Five spin-polarized electrons in a two-dimensional parabolic dot

N = 5 spin-polarized electrons have H = Σ½(pᵢ² + rᵢ²) + ΣV(rᵢⱼ) on ℝ², in oscillator units, with V = 4/r for each of ten pair distances r. The ratio of the oscillator length to the effective Bohr radius is thus 4. E is the ground-state energy.

Bounds are rounded outwards (lower ones down, upper ones up), and the constants in the tangent and Onsager bounds in the safe direction. Gaps come from the printed numbers.

Filling shells gives 1 × 1 + 2 × 2 + 2 × 3 = 11 for V = 0, of which 10 is internal. Keeping fractions x of the internal kinetic energy and y of the trap leaves 10√(xy).

Tangent: convexity in r² gives 1/r ≥ 3/(2 × 3.05) − r²/(2 × 3.05³). Over 10 pairs that uses 5 × 4/3.05³ ≤ 0.70491 of the trap, so E ≥ 1 + 10√0.29509 + 60/3.05, at least 26.10.

Pairs: give them 0.5 of the kinetic energy and 0.86 of the trap, as 1p²/5 + 0.86r²/10 + 4/r each. Its levels are certified to be at least 2.3534 in odd states. So E ≥ 1 + 10√(0.5 × 0.14) + 10 × 2.3534 ≥ 27.17. Giving them everything, as Hall and Post do, yields 27.11.

Onsager: centre a countercharge 5 on the centre of mass, ρ = 0, with surface density ∝ √(4.25² − ρ²). In the plane its potential is at least 3.75π(1 − ρ²/36.125)/4.25, and its self-energy is 7.5π/4.25. Spreading each electron on a sphere of radius 4.25/√15 costs at most √15/4.25. As field energy is positive, ΣV + 0.613868 × ½Σρᵢ² ≥ 4 × (8.3159 − 4.5565) up to rounding, so E ≥ 1 + 10√0.386132 + 15.0376, at least 22.25.

From above, average the C(3, 2) determinants of least quanta at internal frequency Ω. By relative quanta q, with 1/r in units of √(πΩ/2):
q | pairs | ⟨1/r⟩ | product
1 | 15/2 | 1/2 | 3.750
3 | 5/2 | 3/8 | 0.938
The sum is 4.688, so the energy is 1 + 5(Ω + 1/Ω) + 23.502√Ω, and Ω = 0.48 gives E ≤ 30.10.

Relative to the shift 30.10 − 11, the gaps are 21% for the tangent, 15% for pairs and 41% for Onsager, so 27.17 ≤ E ≤ 30.10.

For other N:
N | free | tangent point | tangent bound | radius | Onsager | Ω | upper
2 | 3 | 2.45 | 4.79 | 4.55 | 3.45 | 0.62 | 5.21
4 | 8 | 2.85 | 17.52 | 4.1 | 14.26 | 0.51 | 19.95
6 | 14 | 3.2 | 35.84 | 4.35 | 31.66 | 0.45 | 41.71
10 | 30 | 3.7 | 87.27 | 4.95 | 84.67 | 0.4 | 104.61